# Selected configuration interaction with a rigorous bound on everything left out: 6 electrons in 5 orbitals of the anion [CH-]=C[SiH3]

The anion C₂H₅Si⁻ (SMILES [CH-]=C[SiH3], with its heavy atoms numbered from the left). Bond lengths in Å: C1–C2 1.36; Si–H8 1.50. We keep 6 electrons in 5 localized RHF/6-31G orbitals, and freeze the other 26. Filled in the mean field: 1 = σ(Si–H8), 2 = sp(C1), 3 = π(C1–C2). Empty: 4 = π*(C1–C2), 5 = σ*(Si–H8). The exchange integrals (pq|pq) listed below are rounded up, to keep the repulsion positive.

H = Σ h_pq E_pq + ½ Σ (pq|rs) (E_pq E_rs − δ_qr E_ps), where E_pq = a†_p↑ a_q↑ + a†_p↓ a_q↓. It is defined by these rounded integrals, in units of 5 millihartree, with h_pq = h_qp and (pq|rs) = (qp|rs) = (rs|pq). Any others are zero.
h11 = −311, h22 = −333, h33 = −316, h44 = −286, h55 = −188, h12 = −2, h13 = 3, h14 = −3, h15 = 5, h23 = 1, h24 = 1, h34 = −18, h35 = −9, h45 = −5
(11|11) = 113, (11|22) = 26, (11|33) = 37, (11|44) = 32, (11|55) = 95, (22|22) = 123, (22|33) = 67, (22|44) = 93, (22|55) = 29, (33|33) = 87, (33|44) = 84, (33|55) = 42, (44|44) = 103, (44|55) = 37, (55|55) = 90
(12|12) = 1, (13|13) = 1, (14|14) = 1, (15|15) = 24, (23|23) = 4, (24|24) = 11, (25|25) = 1, (34|34) = 23, (35|35) = 3, (45|45) = 2
(11|13) = 1, (11|14) = −3, (11|15) = −18, (11|25) = 2, (11|34) = −6, (11|35) = −5, (11|45) = 3, (22|13) = 1, (22|14) = 2, (22|15) = 3, (22|25) = −3, (22|34) = 22, (22|35) = 5, (22|45) = −1, (33|12) = 1, (33|14) = 1, (33|15) = 4, (33|25) = −1, (33|34) = −8, (33|35) = 8, (33|45) = −4, (44|13) = 1, (44|14) = 2, (44|15) = 4, (44|25) = −2, (44|34) = 10, (44|35) = 7, (44|45) = −3, (55|14) = −2, (55|15) = −12, (55|25) = 2, (55|34) = −7, (55|35) = −4, (55|45) = 2
(12|15) = 1, (13|15) = −2, (13|34) = 1, (14|15) = 2, (14|34) = 1, (15|34) = −1, (15|35) = 1, (15|45) = −2, (23|24) = 6, (25|34) = −1, (34|35) = −2, (34|45) = 3, (35|45) = −1

Proved bounds are rounded outwards, and the gaps between them come from the printed numbers. Means, estimates and other approximate numbers below are rounded one at a time, so a list of them can miss its exact total in the last digit, and one that shows as zero may just be small.

Let E be the lowest energy of 6 electrons with total spin 0. Diagonalizing H among a few configurations gives an upper bound, and second-order perturbation theory estimates what the others add. The aim is to turn that estimate into a lower bound, without using any matrix element between two of the others. Write n1 = E_11, T12 = E_12 + E_21 and so on.

## A cheap bound that depends only on the occupations

Let δn = n − (2, 2, 2, 0, 0), and let X_pq be δn_p for p = q and T_pq for p < q. Let W = ½ Σ (pq|rs) X_pq X_rs, summed over p ≤ q and r ≤ s. Then H − W is a one-electron operator, which is h plus the mean field's Hartree potential, less its Hartree energy and the self-interaction ½ Σ (pr|rq) E_pq:
H − W = −1152 − 29 δn1 + 29 δn2 + 7 δn3 + 62 δn4 + 84 δn5 + 5.5 T13 − 2 T14 − 2 T15 + T23 + T24 − 4 T25 − 5.5 T34 + 4.5 T35 − 8.5 T45
Completing the square on each T in W leaves a screened repulsion between the δn alone. Rounded, with its diagonal lowered until an exact Cholesky factorization shows that W − W′ is a sum of squares, it is
W′ = 41 δn1² + 38.5 δn2² + 30 δn3² + 34.5 δn4² + 35 δn5² + 52 δn1 δn2 + 54 δn1 δn3 + 57 δn1 δn4 + 72 δn1 δn5 + 52 δn2 δn3 + 57 δn2 δn4 + 52 δn2 δn5 + 62 δn3 δn4 + 55 δn3 δn5 + 58 δn4 δn5
Squaring a_p ± a_q and its adjoint shows that ±T_pq is at most n_p + n_q, at most 4 − n_p − n_q, and so at most 2. Bound each T in H − W by the first of these if the mean field puts fewer than two electrons in p and q, by the second if it puts more, and otherwise by 2. Then H ≥ M, where
M = −1190 − 23.5 δn1 + 30 δn2 + 13.5 δn3 + 53.5 δn4 + 75.5 δn5 + W′

From here on, write the occupations in a row, and measure energies from that of the mean-field determinant 22200, which is −1089. M is −101 there, so it is a poor bound by itself. But it is positive for most occupations, and only eight of the 45 ways to occupy the orbitals with this spin have M ≤ 0:
22200: −101, 22110: −58.5, 22101: −29, 22020: −11, 21210: −61.5, 21201: −34, 21120: −17, 12210: −5.5

## Completing the square on the coupling

Let P project on some chosen occupations, with all their spin couplings, and Q on the rest. Take an energy L below the M of all the rest, and let D = Q (M − L) Q and C = Q H P. Then
H − L = (D + C)† D⁻¹ (D + C) + Q (H − M) Q + [P (H − L) P − C† D⁻¹ C].
The first two terms are nonnegative, so E ≥ L whenever the small matrix in brackets is. That matrix is second-order perturbation theory, with M in its denominators in place of the true energies. In each round below, the matrix in brackets was checked to be positive in exact arithmetic, and the upper bound, which is the lowest eigenvalue of PHP rounded up, was checked too. We stop if the two bounds differ by less than 1 millihartree plus 12% of the upper bound's size. Start with P as the occupations just listed.

## Round 1

P has eight states. The upper bound is −3.82, and the highest L that works is −13.94. The lowest eigenvector x of the matrix in brackets has its main weights of about 0.97 on 22200 and 0.02 on 22020.
For the main occupations outside P, the table shows the length v of the part of Hx that has them, the mean energy H̄ of that part, and how much it lowers the energy of x in perturbation theory and in the bound. The table has up to ten of them, those for which its last column is largest.

| occupations | v | H̄ | M | v²/(H̄ − L) | v²/(M − L) |
| --- | --- | --- | --- | --- | --- |
| 22011 | 1.66 | 165.0 | 14.5 | 0.02 | 0.10 |
| 22002 | 2.84 | 299.0 | 63 | 0.03 | 0.10 |
| 21111 | 5.90 | 172.7 | 6.5 | 0.19 | 1.70 |
| 21021 | 3.30 | 210.0 | 52 | 0.05 | 0.17 |
| 20220 | 10.25 | 128.0 | 10 | 0.74 | 4.39 |
| 12201 | 1.34 | 143.0 | 2 | 0.01 | 0.11 |
| 12120 | 2.86 | 227.0 | 41 | 0.03 | 0.15 |
| 12111 | 1.72 | 227.3 | 44.5 | 0.01 | 0.05 |
| 02211 | 3.05 | 284.0 | 108.5 | 0.03 | 0.08 |
| 02202 | 23.42 | 251.0 | 113 | 2.07 | 4.32 |

Summed over everything outside P, with unrounded values, the energy of x is lowered by about 3.23 in perturbation theory and by 11.32 in the bound.
In the table, the difference is largest for 21111, 20220 and 02202, so move those into P.

## Round 2

P has twelve states. The upper bound is −6.74, and the highest L that works is −7.70. The lowest eigenvector x of the matrix in brackets has its main weights of about 0.96 on 22200 and 0.02 on 22020.

Summed over everything outside P, with unrounded values, the energy of x is lowered by about 0.32 in perturbation theory and by 1.01 in the bound.
The two bounds are now close, so stop here.

## Result

So −1096.70 ≤ E ≤ −1095.74 is proved for this Hamiltonian. The window is 0.96 wide (about 4.8 millihartree), against the 6.74 by which the upper bound lies below the mean-field determinant. Diagonalizing in floating point gives E ≈ −1096.05, which isn't part of the proof.

# The same method for 7 electrons in 6 orbitals of CH₃O···H···SCH₃ with H1 2.25 Å from O and 1.34 Å from S

The reacting complex CH₃O···H···SCH₃, with H1 2.25 Å from O and 1.34 Å from S, in a straight line. Its heavy atoms lie in the xy plane. Bond lengths in Å: O–C3 1.41. We keep 7 electrons in 6 localized ROHF/6-31G* orbitals of the doublet, and freeze the other 36. Filled in the mean field: 1 = σ(O–C3), 2 = σ(H1–S), 3 = pz(S). Half filled: 4 = p(O). Empty: 5 = σ*(H1–S), 6 = σ*(O–C3). The exchange integrals (pq|pq) listed below are rounded up, to keep the repulsion positive.

H = Σ h_pq E_pq + ½ Σ (pq|rs) (E_pq E_rs − δ_qr E_ps), where E_pq = a†_p↑ a_q↑ + a†_p↓ a_q↓. It is defined by these rounded integrals, in units of 10 millihartree, with h_pq = h_qp and (pq|rs) = (qp|rs) = (rs|pq). Any others are zero.
h11 = −308, h22 = −266, h33 = −200, h44 = −254, h55 = −187, h66 = −183, h12 = −1, h14 = −3, h16 = −30, h24 = −1, h25 = −3, h26 = −1, h45 = 2, h56 = 1
(11|11) = 84, (11|22) = 19, (11|33) = 14, (11|44) = 64, (11|55) = 19, (11|66) = 69, (22|22) = 63, (22|33) = 39, (22|44) = 21, (22|55) = 55, (22|66) = 18, (33|33) = 46, (33|44) = 15, (33|55) = 38, (33|66) = 13, (44|44) = 77, (44|55) = 21, (44|66) = 55, (55|55) = 53, (55|66) = 18, (66|66) = 65
(14|14) = 6, (15|15) = 1, (16|16) = 18, (23|23) = 3, (24|24) = 1, (25|25) = 14, (26|26) = 1, (35|35) = 2, (45|45) = 1, (46|46) = 3, (56|56) = 1
(11|15) = 1, (11|16) = 10, (11|24) = 2, (11|25) = 3, (11|45) = −3, (11|56) = 1, (22|14) = 1, (22|16) = 1, (22|24) = −2, (22|25) = 4, (22|26) = 1, (22|45) = 1, (33|14) = 1, (33|16) = 1, (33|24) = −1, (33|25) = −7, (33|45) = 1, (44|15) = 1, (44|16) = 17, (44|24) = 2, (44|25) = 4, (44|45) = −4, (44|56) = 1, (55|14) = 1, (55|16) = 2, (55|24) = −1, (55|25) = 6, (55|26) = 1, (55|45) = 1, (66|16) = 3, (66|24) = 2, (66|25) = 3, (66|45) = −3, (66|56) = 1
(14|46) = 3, (16|24) = 1, (16|45) = −1, (23|35) = −2, (24|25) = 1

Let E be the lowest energy of 7 electrons with total spin 1/2.

## A cheap bound that depends only on the occupations

Let δn = n − (2, 2, 2, 1, 0, 0), and let X_pq be δn_p for p = q and T_pq for p < q. Let W = ½ Σ (pq|rs) X_pq X_rs, summed over p ≤ q and r ≤ s. Then H − W is a one-electron operator, which is h plus the mean field's Hartree potential, less its Hartree energy and the self-interaction ½ Σ (pr|rq) E_pq:
H − W = −1175.5 − 64.5 δn1 − 44 δn2 − 12.5 δn3 − 21 δn4 + 22 δn5 + 28 δn6 − T12 + T14 + 2.5 T15 + 3 T16 − T24 − 3 T25 + 0.5 T26 − 3 T45 + 3.5 T56
Completing the square on each T in W leaves a screened repulsion between the δn alone. Rounded, with its diagonal lowered until an exact Cholesky factorization shows that W − W′ is a sum of squares, it is
W′ = 33 δn1² + 26 δn2² + 19.5 δn3² + 23 δn4² + 22 δn5² + 25 δn6² + 24 δn1 δn2 + 19 δn1 δn3 + 42 δn1 δn4 + 22 δn1 δn5 + 56 δn1 δn6 + 38 δn2 δn3 + 25 δn2 δn4 + 46 δn2 δn5 + 25 δn2 δn6 + 20 δn3 δn4 + 38 δn3 δn5 + 19 δn3 δn6 + 23 δn4 δn5 + 39 δn4 δn6 + 23 δn5 δn6
Squaring a_p ± a_q and its adjoint shows that ±T_pq is at most n_p + n_q, at most 4 − n_p − n_q, and so at most 2. Bound each T in H − W by the first of these if the mean field puts fewer than two electrons in p and q, by the second if it puts more, and otherwise by 2. Then H ≥ M, where
M = −1198.5 − 62.5 δn1 − 42 δn2 − 12.5 δn3 − 22 δn4 + 15.5 δn5 + 24.5 δn6 + W′

From here on, write the occupations in a row, and measure energies from that of the mean-field determinant 222100, which is −1134. M is −64.5 there, so it is a poor bound by itself. But it is positive for most occupations, and only ten of the 126 ways to occupy the orbitals with this spin have M ≤ 0:
222100: −64.5, 222010: −5, 222001: −9, 221200: −51.5, 221110: −33, 221101: −2, 220210: −16, 212200: −20.5, 212110: −5, 122200: −10

## Completing the square on the coupling

In each round below, the matrix in brackets was checked to be positive in exact arithmetic, and the upper bound, which is the lowest eigenvalue of PHP rounded up, was checked too. Start with P as the occupations just listed.

## Round 1

P has 13 states. The upper bound is −0.06, and the highest L that works is −6.73. The lowest eigenvector x of the matrix in brackets has its main weights of about 1.00 on 222100.

| occupations | v | H̄ | M | v²/(H̄ − L) | v²/(M − L) |
| --- | --- | --- | --- | --- | --- |
| 220120 | 2.14 | 104.0 | 5.5 | 0.04 | 0.37 |
| 202210 | 1.00 | 142.0 | 43 | 0.01 | 0.02 |
| 202120 | 14.01 | 144.0 | 58.5 | 1.30 | 3.01 |
| 202102 | 1.00 | 300.0 | 172.5 | 0.00 | 0.01 |
| 122110 | 2.86 | 120.3 | 46.5 | 0.06 | 0.15 |
| 122101 | 3.75 | 90.6 | 24.5 | 0.14 | 0.45 |
| 122011 | 1.68 | 203.0 | 88 | 0.01 | 0.03 |
| 112201 | 1.22 | 174.5 | 64.5 | 0.01 | 0.02 |
| 022120 | 1.00 | 338.0 | 223.5 | 0.00 | 0.00 |
| 022102 | 17.99 | 206.0 | 117.5 | 1.52 | 2.61 |

Summed over everything outside P, with unrounded values, the energy of x is lowered by about 3.11 in perturbation theory and by 6.68 in the bound.
In the table, the difference is largest for 202120 and 022102, so move those into P.

## Round 2

P has 15 states. The upper bound is −2.95, and the highest L that works is −4.14. The lowest eigenvector x of the matrix in brackets has its main weights of about 0.98 on 222100.

| occupations | v | H̄ | M | v²/(H̄ − L) | v²/(M − L) |
| --- | --- | --- | --- | --- | --- |
| 220120 | 1.86 | 104.0 | 5.5 | 0.03 | 0.36 |
| 202210 | 1.45 | 142.0 | 43 | 0.01 | 0.04 |
| 202111 | 0.53 | 182.0 | 91.5 | 0.00 | 0.00 |
| 202102 | 0.90 | 300.0 | 172.5 | 0.00 | 0.00 |
| 122110 | 2.84 | 120.3 | 46.5 | 0.06 | 0.16 |
| 122101 | 3.98 | 88.3 | 24.5 | 0.17 | 0.55 |
| 122011 | 1.57 | 203.0 | 88 | 0.01 | 0.03 |
| 112201 | 1.08 | 174.5 | 64.5 | 0.01 | 0.02 |
| 022120 | 0.90 | 338.0 | 223.5 | 0.00 | 0.00 |
| 002122 | 2.91 | 352.0 | 240.5 | 0.02 | 0.03 |

Summed over everything outside P, with unrounded values, the energy of x is lowered by about 0.34 in perturbation theory and by 1.21 in the bound.
In the table, the difference is largest for 220120, 122110 and 122101, so move those into P.

## Round 3

P has 20 states. The upper bound is −3.21, and the highest L that works is −3.37. The lowest eigenvector x of the matrix in brackets has its main weights of about 0.98 on 222100.

Summed over everything outside P, with unrounded values, the energy of x is lowered by about 0.07 in perturbation theory and by 0.15 in the bound.
The two bounds are now close, so stop here.

## Result

So −1137.37 ≤ E ≤ −1137.21 is proved for this Hamiltonian. The window is 0.16 wide (about 1.6 millihartree), against the 3.21 by which the upper bound lies below the mean-field determinant. Diagonalizing in floating point gives E ≈ −1137.29, which isn't part of the proof.

# The same method for 6 electrons in 5 orbitals of the molecule C=NC(=O)C#N

The molecule C₃H₂N₂O (SMILES C=NC(=O)C#N, with its heavy atoms numbered from the left). Bond lengths in Å: N2–C3 1.35; C3–O 1.21. We keep 6 electrons in 5 localized RHF/6-31G orbitals, and freeze the other 36. Filled in the mean field: 1 = σ(N2–C3), 2 = sp(N2), 3 = π(C3–O). Empty: 4 = π*(C3–O), 5 = σ*(N2–C3). The exchange integrals (pq|pq) listed below are rounded up, to keep the repulsion positive.

H = Σ h_pq E_pq + ½ Σ (pq|rs) (E_pq E_rs − δ_qr E_ps), where E_pq = a†_p↑ a_q↑ + a†_p↓ a_q↓. It is defined by these rounded integrals, in millihartree, with h_pq = h_qp and (pq|rs) = (qp|rs) = (rs|pq). Any others are zero.
h11 = −3573, h22 = −2790, h33 = −2347, h44 = −2200, h55 = −2320, h12 = −179, h13 = −36, h14 = −21, h15 = −141, h23 = −108, h24 = 83, h25 = −76, h34 = −182, h35 = −8, h45 = 15
(11|11) = 794, (11|22) = 537, (11|33) = 349, (11|44) = 462, (11|55) = 713, (22|22) = 682, (22|33) = 260, (22|44) = 352, (22|55) = 516, (33|33) = 582, (33|44) = 507, (33|55) = 381, (44|44) = 540, (44|55) = 490, (55|55) = 698
(12|12) = 43, (13|13) = 9, (14|14) = 21, (15|15) = 170, (23|23) = 10, (24|24) = 58, (25|25) = 28, (34|34) = 150, (35|35) = 12, (45|45) = 33
(11|12) = 11, (11|13) = 6, (11|14) = 7, (11|15) = 49, (11|23) = 28, (11|24) = −26, (11|25) = 26, (11|34) = 96, (11|35) = 10, (11|45) = −16, (22|12) = 45, (22|13) = 10, (22|15) = 116, (22|24) = −117, (22|25) = 9, (22|34) = 53, (22|35) = 4, (22|45) = −18, (33|15) = −64, (33|23) = −14, (33|24) = 64, (33|25) = 15, (33|34) = −97, (33|35) = −10, (33|45) = −1, (44|12) = 7, (44|13) = 2, (44|14) = 5, (44|15) = −72, (44|23) = 11, (44|24) = 47, (44|25) = 19, (44|34) = 14, (44|35) = −6, (44|45) = −13, (55|12) = 7, (55|13) = 4, (55|14) = 5, (55|15) = 21, (55|23) = 24, (55|24) = −18, (55|25) = 22, (55|34) = 90, (55|35) = 8, (55|45) = −15
(12|13) = 11, (12|14) = 7, (12|15) = 13, (12|24) = −13, (12|25) = 20, (12|34) = 1, (12|35) = −9, (12|45) = −25, (13|14) = 12, (13|15) = 7, (13|23) = −1, (13|24) = −4, (13|25) = −3, (13|34) = −1, (13|35) = −9, (13|45) = −15, (14|15) = −2, (14|24) = 1, (14|25) = −11, (14|34) = 3, (14|35) = −12, (14|45) = −20, (15|23) = −14, (15|24) = −66, (15|25) = −9, (15|34) = −26, (15|35) = 2, (23|24) = 7, (23|25) = 4, (23|34) = 35, (23|35) = 2, (23|45) = −1, (24|25) = 4, (24|34) = −5, (24|35) = −1, (24|45) = 4, (25|34) = 4, (25|35) = 3, (25|45) = −2, (34|35) = 7, (34|45) = −9, (35|45) = 15

Let E be the lowest energy of 6 electrons with total spin 0.

## A cheap bound that depends only on the occupations

Let δn = n − (2, 2, 2, 0, 0), and let X_pq be δn_p for p = q and T_pq for p < q. Let W = ½ Σ (pq|rs) X_pq X_rs, summed over p ≤ q and r ≤ s. Then H − W is a one-electron operator, which is h plus the mean field's Hartree potential, less its Hartree energy and the self-interaction ½ Σ (pr|rq) E_pq:
H − W = −11341 − 731.5 δn1 − 242.5 δn2 − 346.5 δn3 + 41 δn4 + 429.5 δn5 − 90.5 T12 − 9.5 T13 − 6 T14 + 30.5 T15 − 77.5 T23 − 60 T24 − T25 − 53.5 T34 − 45.5 T45
Completing the square on each T in W leaves a screened repulsion between the δn alone. Rounded, with its diagonal lowered until an exact Cholesky factorization shows that W − W′ is a sum of squares, it is
W′ = 237.5 δn1² + 200 δn2² + 219.5 δn3² + 239.5 δn4² + 250.5 δn5² + 407 δn1 δn2 + 423 δn1 δn3 + 439 δn1 δn4 + 471 δn1 δn5 + 413 δn2 δn3 + 430 δn2 δn4 + 425 δn2 δn5 + 451 δn3 δn4 + 438 δn3 δn5 + 464 δn4 δn5
Squaring a_p ± a_q and its adjoint shows that ±T_pq is at most n_p + n_q, at most 4 − n_p − n_q, and so at most 2. Bound each T in H − W by the first of these if the mean field puts fewer than two electrons in p and q, by the second if it puts more, and otherwise by 2. Then H ≥ M, where
M = −11643 − 631.5 δn1 − 74.5 δn2 − 259.5 δn3 − 4.5 δn4 + 384 δn5 + W′

From here on, write the occupations in a row, and measure energies from that of the mean-field determinant 22200, which is −10902. M is −741 there, so it is a poor bound by itself. But it is positive for most occupations, and only ten of the 45 ways to occupy the orbitals with this spin have M ≤ 0:
22200: −741, 22110: −478, 22101: −65.5, 22020: −199, 21210: −661.5, 21201: −257, 21120: −387.5, 20220: −563, 20211: −168.5, 12210: −76

## Completing the square on the coupling

In each round below, the matrix in brackets was checked to be positive in exact arithmetic, and the upper bound, which is the lowest eigenvalue of PHP rounded up, was checked too. Start with P as the occupations just listed.

## Round 1

P has ten states. The upper bound is −26.5, and the highest L that works is −94.9. The lowest eigenvector x of the matrix in brackets has its main weights of about 0.95 on 22200, 0.02 on 22020 and 0.02 on 21210.

| occupations | v | H̄ | M | v²/(H̄ − L) | v²/(M − L) |
| --- | --- | --- | --- | --- | --- |
| 22011 | 28.3 | 1526 | 211.5 | 0.5 | 2.6 |
| 21111 | 12.9 | 1178 | 15 | 0.1 | 1.5 |
| 20202 | 27.1 | 1886 | 278 | 0.4 | 2.0 |
| 12201 | 14.5 | 1376 | 291.5 | 0.1 | 0.5 |
| 12111 | 41.2 | 1807 | 564.5 | 0.9 | 2.6 |
| 11220 | 9.6 | 1623 | 20.5 | 0.1 | 0.8 |
| 11211 | 154.5 | 1949 | 378 | 11.7 | 50.5 |
| 11121 | 24.9 | 2262 | 662 | 0.3 | 0.8 |
| 02202 | 165.2 | 2478 | 1358 | 10.6 | 18.8 |
| 01212 | 24.9 | 3093 | 1451.5 | 0.2 | 0.4 |

Summed over everything outside P, with unrounded values, the energy of x is lowered by about 25.5 in perturbation theory and by 82.3 in the bound.
In the table, the difference is largest for 11211 and 02202, so move those into P.

## Round 2

P has 13 states. The upper bound is −44.2, and the highest L that works is −64.9. The lowest eigenvector x of the matrix in brackets has its main weights of about 0.93 on 22200, 0.03 on 22020 and 0.03 on 20220.

| occupations | v | H̄ | M | v²/(H̄ − L) | v²/(M − L) |
| --- | --- | --- | --- | --- | --- |
| 22011 | 29.9 | 1526 | 211.5 | 0.6 | 3.2 |
| 21111 | 10.9 | 1211 | 15 | 0.1 | 1.5 |
| 20202 | 24.9 | 1886 | 278 | 0.3 | 1.8 |
| 12111 | 34.6 | 1767 | 564.5 | 0.7 | 1.9 |
| 11220 | 40.7 | 1623 | 20.5 | 1.0 | 19.4 |
| 11202 | 27.0 | 2024 | 787.5 | 0.3 | 0.9 |
| 11121 | 30.1 | 2262 | 662 | 0.4 | 1.2 |
| 10221 | 93.8 | 2937 | 483.5 | 2.9 | 16.0 |
| 02022 | 36.5 | 3396 | 1940 | 0.4 | 0.7 |
| 00222 | 42.1 | 4110 | 1564 | 0.4 | 1.1 |

Summed over everything outside P, with unrounded values, the energy of x is lowered by about 7.7 in perturbation theory and by 49.5 in the bound.
In the table, the difference is largest for 11220 and 10221, so move those into P.

## Round 3

P has 15 states. The upper bound is −44.6, and the highest L that works is −56.1. The lowest eigenvector x of the matrix in brackets has its main weights of about 0.95 on 22200 and 0.03 on 22020.

| occupations | v | H̄ | M | v²/(H̄ − L) | v²/(M − L) |
| --- | --- | --- | --- | --- | --- |
| 22011 | 33.4 | 1526 | 211.5 | 0.7 | 4.2 |
| 21111 | 10.4 | 1230 | 15 | 0.1 | 1.5 |
| 20202 | 26.1 | 1886 | 278 | 0.4 | 2.0 |
| 12120 | 8.2 | 1182 | 199 | 0.1 | 0.3 |
| 12111 | 38.2 | 1740 | 564.5 | 0.8 | 2.4 |
| 11202 | 23.7 | 2024 | 787.5 | 0.3 | 0.7 |
| 11121 | 25.8 | 2261 | 662 | 0.3 | 0.9 |
| 02220 | 18.8 | 2072 | 665 | 0.2 | 0.5 |
| 02022 | 38.2 | 3396 | 1940 | 0.4 | 0.7 |
| 01212 | 13.0 | 3093 | 1451.5 | 0.1 | 0.1 |

Summed over everything outside P, with unrounded values, the energy of x is lowered by about 3.4 in perturbation theory and by 13.8 in the bound.
In the table, the difference is largest for 22011, 21111, 20202 and 12111, so move those into P.

## Round 4

P has 21 states. The upper bound is −46.2, and the highest L that works is −49.7. The lowest eigenvector x of the matrix in brackets has its main weights of about 0.96 on 22200 and 0.03 on 22020.

Summed over everything outside P, with unrounded values, the energy of x is lowered by about 1.5 in perturbation theory and by 3.8 in the bound.
The two bounds are now close, so stop here.

## Result

So −10951.7 ≤ E ≤ −10948.2 is proved for this Hamiltonian. The window is 3.5 millihartree wide, against the 46.2 by which the upper bound lies below the mean-field determinant. Diagonalizing in floating point gives E ≈ −10949.6, which isn't part of the proof.

# The same method for two As–H σ bonds and one lone pair of arsine with its As–H2, As–H3 and As–H4 bonds stretched to 1.70 Å

Arsine (AsH₃, SMILES [AsH3]), with its As–H2, As–H3 and As–H4 bonds stretched from 1.50 to 1.70 Å. We keep 6 electrons in 5 localized RHF/def2-SVP orbitals, and freeze the other 30. Filled in the mean field: 1 = sp(As), 2 = σ(As–H3), 3 = σ(As–H4). Empty: 4 = σ*(As–H3), 5 = σ*(As–H4). The exchange integrals (pq|pq) listed below are rounded up, to keep the repulsion positive.

H = Σ h_pq E_pq + ½ Σ (pq|rs) (E_pq E_rs − δ_qr E_ps), where E_pq = a†_p↑ a_q↑ + a†_p↓ a_q↓. It is defined by these rounded integrals, in millihartree, with h_pq = h_qp and (pq|rs) = (qp|rs) = (rs|pq). Any others are zero.
h11 = −2213, h22 = −2177, h33 = −2177, h44 = −1722, h55 = −1722, h12 = −150, h13 = −150, h14 = −87, h15 = −87, h23 = −81, h24 = −110, h25 = −43, h34 = −43, h35 = −110, h45 = −3
(11|11) = 490, (11|22) = 299, (11|33) = 299, (11|44) = 329, (11|55) = 329, (22|22) = 527, (22|33) = 279, (22|44) = 461, (22|55) = 284, (33|33) = 527, (33|44) = 284, (33|55) = 461, (44|44) = 448, (44|55) = 290, (55|55) = 448
(12|12) = 19, (13|13) = 19, (14|14) = 42, (15|15) = 42, (23|23) = 9, (24|24) = 124, (25|25) = 11, (34|34) = 11, (35|35) = 124, (45|45) = 13
(11|12) = 4, (11|13) = 4, (11|14) = −10, (11|15) = −10, (11|23) = −2, (11|24) = 69, (11|25) = −5, (11|34) = −5, (11|35) = 69, (11|45) = −12, (22|12) = 31, (22|13) = 2, (22|14) = 54, (22|23) = 11, (22|24) = −78, (22|25) = 9, (22|34) = 20, (22|35) = 41, (22|45) = 14, (33|12) = 2, (33|13) = 31, (33|15) = 54, (33|23) = 11, (33|24) = 41, (33|25) = 20, (33|34) = 9, (33|35) = −78, (33|45) = 14, (44|12) = 16, (44|13) = 7, (44|14) = 32, (44|15) = 4, (44|23) = 5, (44|24) = −66, (44|25) = 4, (44|34) = 12, (44|35) = 45, (44|45) = 7, (55|12) = 7, (55|13) = 16, (55|14) = 4, (55|15) = 32, (55|23) = 5, (55|24) = 45, (55|25) = 12, (55|34) = 4, (55|35) = −66, (55|45) = 7
(12|13) = −4, (12|14) = 25, (12|15) = −7, (12|23) = 2, (12|24) = 9, (12|25) = 1, (12|34) = 3, (12|35) = 5, (12|45) = 2, (13|14) = −7, (13|15) = 25, (13|23) = 2, (13|24) = 5, (13|25) = 3, (13|34) = 1, (13|35) = 9, (13|45) = 2, (14|15) = −10, (14|23) = 4, (14|24) = −10, (14|25) = 2, (14|34) = 7, (14|35) = 3, (14|45) = 6, (15|23) = 4, (15|24) = 3, (15|25) = 7, (15|34) = 2, (15|35) = −10, (15|45) = 6, (23|24) = 3, (23|25) = 8, (23|34) = 8, (23|35) = 3, (23|45) = 8, (24|25) = 4, (24|34) = −4, (24|35) = 15, (24|45) = −4, (25|34) = 8, (25|35) = −4, (25|45) = 10, (34|35) = 4, (34|45) = 10, (35|45) = −4

Let E be the lowest energy of 6 electrons with total spin 0.

## A cheap bound that depends only on the occupations

Let δn = n − (2, 2, 2, 0, 0), and let X_pq be δn_p for p = q and T_pq for p < q. Let W = ½ Σ (pq|rs) X_pq X_rs, summed over p ≤ q and r ≤ s. Then H − W is a one-electron operator, which is h plus the mean field's Hartree potential, less its Hartree energy and the self-interaction ½ Σ (pr|rq) E_pq:
H − W = −8530 − 343 δn1 − 312 δn2 − 312 δn3 + 107 δn4 + 107 δn5 − 93 T12 − 93 T13 − 18 T14 − 18 T15 − 46 T23 + 4.5 T24 − 1.5 T25 − 1.5 T34 + 4.5 T35 + 23 T45
Completing the square on each T in W leaves a screened repulsion between the δn alone. Rounded, with its diagonal lowered until an exact Cholesky factorization shows that W − W′ is a sum of squares, it is
W′ = 206 δn1² + 180.5 δn2² + 180.5 δn3² + 176.5 δn4² + 176.5 δn5² + 326 δn1 δn2 + 326 δn1 δn3 + 343 δn1 δn4 + 343 δn1 δn5 + 307 δn2 δn3 + 342 δn2 δn4 + 312 δn2 δn5 + 312 δn3 δn4 + 342 δn3 δn5 + 321 δn4 δn5
Squaring a_p ± a_q and its adjoint shows that ±T_pq is at most n_p + n_q, at most 4 − n_p − n_q, and so at most 2. Bound each T in H − W by the first of these if the mean field puts fewer than two electrons in p and q, by the second if it puts more, and otherwise by 2. Then H ≥ M, where
M = −8626 − 157 δn1 − 173 δn2 − 173 δn3 + 84 δn4 + 84 δn5 + W′

From here on, write the occupations in a row, and measure energies from that of the mean-field determinant 22200, which is −8176. M is −450 there, so it is a poor bound by itself. But it is positive for most occupations, and only seven of the 45 ways to occupy the orbitals with this spin have M ≤ 0:
22200: −450, 22110: −148, 22101: −178, 21210: −178, 21201: −148, 12210: −169.5, 12201: −169.5

## Completing the square on the coupling

In each round below, the matrix in brackets was checked to be positive in exact arithmetic, and the upper bound, which is the lowest eigenvalue of PHP rounded up, was checked too. Start with P as the occupations just listed.

## Round 1

P has seven states. The upper bound is 0.0, and the highest L that works is −136.6. The lowest eigenvector x of the matrix in brackets has its main weights of about 1.00 on 22200.

| occupations | v | H̄ | M | v²/(H̄ − L) | v²/(M − L) |
| --- | --- | --- | --- | --- | --- |
| 22002 | 123.9 | 921 | 124 | 14.5 | 58.9 |
| 21111 | 25.8 | 988 | 98 | 0.6 | 2.8 |
| 20220 | 123.9 | 921 | 124 | 14.5 | 58.9 |
| 12120 | 10.5 | 1178 | 156.5 | 0.1 | 0.4 |
| 12102 | 17.3 | 937 | 96.5 | 0.3 | 1.3 |
| 11220 | 17.3 | 937 | 96.5 | 0.3 | 1.3 |
| 11202 | 10.5 | 1178 | 156.5 | 0.1 | 0.4 |
| 02220 | 42.9 | 1334 | 190 | 1.3 | 5.6 |
| 02211 | 13.3 | 1189 | 158 | 0.1 | 0.6 |
| 02202 | 42.9 | 1334 | 190 | 1.3 | 5.6 |

Summed over everything outside P, with unrounded values, the energy of x is lowered by about 33.3 in perturbation theory and by 137.1 in the bound.
In the table, the difference is largest for 22002 and 20220, so move those into P.

## Round 2

P has nine states. The upper bound is −32.3, and the highest L that works is −75.5. The lowest eigenvector x of the matrix in brackets has its main weights of about 0.92 on 22200, 0.03 on 22002 and 0.03 on 20220.

| occupations | v | H̄ | M | v²/(H̄ − L) | v²/(M − L) |
| --- | --- | --- | --- | --- | --- |
| 21120 | 20.1 | 923 | 130 | 0.4 | 2.0 |
| 21111 | 21.4 | 818 | 98 | 0.5 | 2.6 |
| 21102 | 20.1 | 923 | 130 | 0.4 | 2.0 |
| 20022 | 43.5 | 1846 | 714 | 1.0 | 2.4 |
| 12120 | 12.2 | 1178 | 156.5 | 0.1 | 0.6 |
| 12102 | 54.6 | 937 | 96.5 | 2.9 | 17.3 |
| 11220 | 54.6 | 937 | 96.5 | 2.9 | 17.3 |
| 11202 | 12.2 | 1178 | 156.5 | 0.1 | 0.6 |
| 02220 | 43.5 | 1334 | 190 | 1.3 | 7.1 |
| 02202 | 43.5 | 1334 | 190 | 1.3 | 7.1 |

Summed over everything outside P, with unrounded values, the energy of x is lowered by about 11.5 in perturbation theory and by 60.8 in the bound.
In the table, the difference is largest for 12102, 11220, 02220 and 02202, so move those into P.

## Round 3

P has 13 states. The upper bound is −37.1, and the highest L that works is −47.9. The lowest eigenvector x of the matrix in brackets has its main weights of about 0.96 on 22200, 0.02 on 22002 and 0.02 on 20220.

| occupations | v | H̄ | M | v²/(H̄ − L) | v²/(M − L) |
| --- | --- | --- | --- | --- | --- |
| 22020 | 7.2 | 1403 | 244 | 0.0 | 0.2 |
| 21120 | 15.1 | 923 | 130 | 0.2 | 1.3 |
| 21111 | 22.7 | 878 | 98 | 0.6 | 3.5 |
| 21102 | 15.1 | 923 | 130 | 0.2 | 1.3 |
| 20022 | 34.9 | 1846 | 714 | 0.6 | 1.6 |
| 12120 | 6.6 | 1178 | 156.5 | 0.0 | 0.2 |
| 12111 | 6.2 | 993 | 94.5 | 0.0 | 0.3 |
| 11211 | 6.2 | 993 | 94.5 | 0.0 | 0.3 |
| 11202 | 6.6 | 1178 | 156.5 | 0.0 | 0.2 |
| 02211 | 19.7 | 1189 | 158 | 0.3 | 1.9 |

Summed over everything outside P, with unrounded values, the energy of x is lowered by about 2.4 in perturbation theory and by 11.6 in the bound.
In the table, the difference is largest for 21120, 21111, 21102, 20022 and 02211, so move those into P.

## Round 4

P has 19 states. The upper bound is −38.9, and the highest L that works is −41.9. The lowest eigenvector x of the matrix in brackets has its main weights of about 0.95 on 22200, 0.02 on 22002 and 0.02 on 20220.

Summed over everything outside P, with unrounded values, the energy of x is lowered by about 0.8 in perturbation theory and by 4.1 in the bound.
The two bounds are now close, so stop here.

## Result

So −8217.9 ≤ E ≤ −8214.9 is proved for this Hamiltonian. The window is 3.0 millihartree wide, against the 38.9 by which the upper bound lies below the mean-field determinant. Diagonalizing in floating point gives E ≈ −8215.5, which isn't part of the proof.